Bound states of a waveguide link with two leads

· · A · B → ·
· C D · E · ·
· F G H I J K
· L M · · N ·
· O P Q · · ·
← R · · · · ·

A to R are unit squares. Each arrow continues its row or column to infinity. With hard walls, bound the eigenvalues λₙ of −∇² below the continuum.

Bounds are rounded outwards (lower ones down, upper ones up). Gaps and binding energies come from the printed numbers.

The leads are 1 wide, so the continuum's edge is π² = 9.869604. Hersch's method gives each shared border its own number p, and adds p∫ψ² over that border to the energy on one side and −p∫ψ² on the other, which changes nothing in total. Each piece then separates into intervals with these Robin coefficients at their ends (∞ at walls), and λ₁ is at least the lowest piece's level. The table gives each interval's two coefficients and its ground state, with rounded constants and coordinates measured within the piece, and adds up the exact levels, each rounded down.

piece | x ends: ground state | y ends: ground state | level ≥
A | (∞, ∞): sin(πx) | (−2.7, ∞): sinh(2.67(1−y)) | 9.86 − 7.16 = 2.70
B | (∞, 2.68): sin(2.41x) | (−1.87, ∞): sinh(1.76(1−y)) | 5.80 − 3.11 = 2.69
C | (∞, −0.42): sin(1.25x) | (−0.59, ∞): sin(1.06(1−y)) | 1.55 + 1.13 = 2.68
D | (0.42, ∞): sin(1.80(1−x)) | (−0.96, 2.7): sinh(0.739(1−y) + 0.28) | 3.24 − 0.55 = 2.69
E | (∞, ∞): sin(πx) | (−2.67, 1.87): cosh(2.67(1−y) + 0.87) | 9.86 − 7.16 = 2.70
F | (∞, −0.14): sin(1.48x) | (0.01, 0.59): cos(0.709y − 0.014) | 2.17 + 0.50 = 2.67
G | (0.14, 2.67): sin(1.25(1−x) + 0.44) | (0.36, 0.96): cos(1.06y − 0.33) | 1.55 + 1.12 = 2.67
H | (−2.67, 1.76): cosh(2.68(1−x) + 0.79) | (∞, ∞): sin(πy) | −7.16 + 9.86 = 2.70
I | (−1.76, 1.79): sinh(1.76(1−x) + 2.4) | (∞, 2.67): sin(2.41y) | −3.10 + 5.79 = 2.69
J | (−1.79, 2.7): sinh(1.77(1−x) + 0.78) | (2.7, ∞): sin(2.41(1−y)) | −3.13 + 5.81 = 2.68
K | (−2.7, ∞): sinh(2.67(1−x)) | (∞, ∞): sin(πy) | −7.16 + 9.86 = 2.70
L | (∞, −0.17): sin(1.45x) | (0.72, −0.01): cos(0.751y − 0.76) | 2.11 + 0.56 = 2.67
M | (0.17, ∞): sin(1.67(1−x)) | (0.38, −0.36): sinh(0.341y + 1.5) | 2.79 − 0.12 = 2.67
N | (∞, ∞): sin(πx) | (∞, −2.7): sinh(2.67y) | 9.86 − 7.16 = 2.70
O | (∞, 0.19): sin(1.68x) | (1.87, −0.72): sinh(0.377y + 0.20) | 2.83 − 0.15 = 2.68
P | (−0.19, 2.7): sin(1.02(1−x) + 0.36) | (∞, −0.38): sin(1.28y) | 1.05 + 1.64 = 2.69
Q | (−2.7, ∞): sinh(2.67(1−x)) | (∞, ∞): sin(πy) | −7.16 + 9.86 = 2.70
R | (2.68, ∞): sin(2.41(1−x)) | (∞, −1.87): sinh(1.76y) | 5.80 − 3.11 = 2.69

The leads at B and R, with p = −2.68, have π² − 2.68² ≥ 2.68. So λ₁ ≥ 2.67.

Cutting off a lead 1.5 widths down with a Robin wall of coefficient κ leaves a tail that costs at least its threshold minus κ². So λₙ is at least the smaller of that and the cut region's n-th level, which finite elements bound by Lehmann–Goerisch. The same functions, with tails that decay at the rate κ, give upper bounds. Binding is the edge minus the upper bound.

n | κ | lower | upper | binding/edge | gap/binding
1 | 2.656 | 2.81318 | 2.81321 | 71.5% | 0.00043%
2 | 2.322 | 4.47410 | 4.47413 | 54.7% | 0.00056%
3 | 1.656 | 7.12511 | 7.12520 | 27.8% | 0.0033%
4 | 1.611 | 7.27228 | 7.27251 | 26.3% | 0.0089%
5 | 1.016 | 8.83621 | 8.83631 | 10.5% | 0.0097%
6 | 0.8873 | 9.08195 | 9.08207 | 7.98% | 0.015%
7 | 0.8438 | 9.15725 | 9.15737 | 7.22% | 0.017%
8 | 0.3049 | 9.77637 | 9.77657 | 0.94% | 0.21%

Neumann cuts at the arrows' tails leave level 9 at or above 10.41, so exactly eight levels lie below the edge. The maps give the trial probabilities in percent (uncertified), with the sign of ψ, or ± where both signs matter.

n = 1, with under 1% in the leads:
 · <1  · <1  ·  ·
 5  6  · <1  ·  ·
18 25  1 <1 <1 <1
17 19  ·  · <1  ·
 4  5 <1  ·  ·  ·
<1  ·  ·  ·  ·  ·

n = 2, with under 1% in the leads (rounding makes the sum 99%):
  ·  <1   ·  <1   ·   ·
 −9 −13   ·  <1   ·   ·
 −8 −12  <1  <1  <1  <1
+12 +12   ·   ·  <1   ·
+16 +16  <1   ·   ·   ·
 +1   ·   ·   ·   ·   ·

n = 3, with under 1% in the leads:
  ·  +2   ·  <1   ·   ·
+13 +20   ·  <1   ·   ·
 ±7  ±9  −1  −1  −1  <1
 ±7  −9   ·   ·  <1   ·
+14 +11  +1   ·   ·   ·
 +4   ·   ·   ·   ·   ·

n = 4, with under 1% in the leads (rounding makes the sum 101%):
  ·  <1   ·  +1   ·   ·
 <1  <1   ·  +9   ·   ·
 −1  <1  +4 +39 +35  +3
 −1  <1   ·   ·  +6   ·
 +1  +1  <1   ·   ·   ·
 <1   ·   ·   ·   ·   ·

n = 5, with 1% in the leads:
  ·  <1   ·  +2   ·   ·
 −5  ±2   ·  +2   ·   ·
−14 +23 +14  +3 −11  −2
 −9  +4   ·   ·  −3   ·
 <1  +4  +1   ·   ·   ·
 <1   ·   ·   ·   ·   ·

n = 6, with 17% in the leads:
  ·  −1   ·  +7   ·   ·
 <1  −3   ·  +5   ·   ·
 +3  <1  <1  +2  −5  −1
 ±2  −6   ·   ·  −1   ·
+12  −9  −2   ·   ·   ·
+24   ·   ·   ·   ·   ·

n = 7, with 21% in the leads:
  ·  <1   · +23   ·   ·
 +3  ±1   · +12   ·   ·
 +1  −8  −2  +2  −5  −1
 +2  ±1   ·   ·  −1   ·
 −4  ±1  <1   ·   ·   ·
−12   ·   ·   ·   ·   ·

n = 8, with 31% in the leads:
  ·  <1   · −12   ·   ·
 +1  <1   ·  ±4   ·   ·
 +1  −3  +4 +18 −13  −4
 +2  −1   ·   ·  −4   ·
 <1  −1  <1   ·   ·   ·
 −1   ·   ·   ·   ·   ·